Completing the square for He₃H⁶⁺ as a trigonal pyramid

Nuclei 1–3 (charge 2) are at height z = 0, 0.6 from the z axis, at azimuths 0°, 120° and 240°; nucleus 4 (charge 1) is at (0,0,1). They are held fixed. An electron in ℝ³, at distances r₁, …, r₄ from them, has H = −½Δ − 2/r₁ − 2/r₂ − 2/r₃ − 1/r₄ in atomic units. We bound its ground energy E from below by an inequality that holds point by point.

Bounds are rounded outwards (lower ones down, upper ones up). Gaps, and the percentages of them closed, come from the printed numbers.

For any real vector field F, ‖∇ψ + Fψ‖² ≥ 0 shows that E is at least the infimum of W = V + ½div F − ½|F|², V being H's potential. With unit vectors uᵢ pointing away from the nuclei, div uᵢ = 2/rᵢ. So F = 2u₁ + 2u₂ + 2u₃ + u₄ cancels V exactly, but reaches |F| = 7 far away and proves only E ≥ −24.5.

The point group C₃v makes the sites within {1–3} equivalent. The distances are
site | to 1 | to 2 | to 3 | to 4
1 | 0 | 1.04 | 1.04 | 1.17
4 | 1.17 | 1.17 | 1.17 | 0

Keep those cusps but let F = Σ fᵢuᵢ weaken with tᵢ = rᵢ/(rᵢ + 0.8). Then V + ½div F = Σ [(fᵢ − Zᵢ)/rᵢ + ½uᵢ·∇fᵢ], Zᵢ being the charges. Tuning the coefficients, and then searching among round ones nearby, gives
f₁ = 2 − 3.3t₁ − 3t₁² + 2.4t₁(t₂+t₃) + 1.1t₁t₄,
f₄ = 1 − 0.6t₄ − 1.6t₄² + 0.1t₄(t₁+t₂+t₃),
and the others by symmetry. Far away every t is 1, so Σ fᵢ = 3×1.6 + (−0.9) = 3.9 and W = −7.605. At some nearer points, in floating point, with W from the two rounded columns before it:
point | all tᵢ | all fᵢ | V + ½div F | ½F² | W
centroid | 0.45 0.45 0.45 0.48 | 1.12 1.12 1.12 0.40 | −7.526 | 0.399 | −7.925
midway 1–2 | 0.39 0.39 0.53 0.57 | 1.35 1.35 0.74 0.22 | −7.159 | 0.348 | −7.507
midway 1–4 | 0.42 0.54 0.54 0.42 | 1.36 0.84 0.84 0.53 | −6.234 | 1.510 | −7.744
0.8 beyond 1, seen from the centroid | 0.50 0.69 0.69 0.70 | 1.63 0.81 0.81 −0.07 | −2.471 | 4.766 | −7.237
0.8 beyond 4, seen from the centroid | 0.70 0.70 0.70 0.50 | 0.96 0.96 0.96 0.41 | −2.472 | 4.889 | −7.361
At a nucleus W stays finite, but can depend on the direction of approach: −7.19 ± 0.34 at 1 and −6.92 ± 0.69 at 4. The lowest value that a search finds is −7.943, at the distances 0.71, 0.72, 0.71, 1.4 from the nuclei. Points prove nothing between them, so interval arithmetic covers space, up to symmetry, with about 40000 boxes, and proves W ≥ −7.95 in all of them and beyond. Hence E ≥ −7.95.

W is concave in the coefficients, so tuning them is a convex problem. The proved floors below come from unrounded coefficients, tuned with a penalty on their size and a margin far away to spare boxes; the last column is the optimum without those, on sample points and uncertified. If ten million boxes give no proof, the penalty is raised, and the table counts only the last try. Gaps are measured from the top of −7.6701 ≤ E ≤ −7.6658, which 17 Sturmian shells give in 1.7 s.
terms in fᵢ | coefficients | E ≥ | gap/(−E) | boxes | time | optimum
tᵢ | 2 | −13.5 | 76% | 1000 | 0.5 s | −13.4
up to tᵢ² | 4 | −11.1 | 45% | 4000 | 0.2 s | −10.9
up to tᵢ⁴ | 8 | −8.92 | 16% | 30000 | 0.3 s | −8.90
up to tᵢ², tᵢtⱼ | 7 | −7.95 | 3.7% | 50000 | 0.7 s | −7.92
up to tᵢ³, tᵢtⱼ | 9 | −7.89 | 2.9% | 70000 | 0.9 s | −7.87
up to tᵢ⁴, tᵢtⱼ, tᵢ²tⱼ, tᵢtⱼ² | 17 | −7.79 | 1.6% | 600000 | 2.7 s | −7.78

From the optimum −10.9, two more powers of tᵢ close 62% of the gap, and the products tᵢtⱼ instead close 92%. Leaving out one product and its symmetric partners lowers the optimum −7.92 to −8.87 for t₁t₂ (1.04 apart) and −8.40 for t₁t₄ (1.17 apart).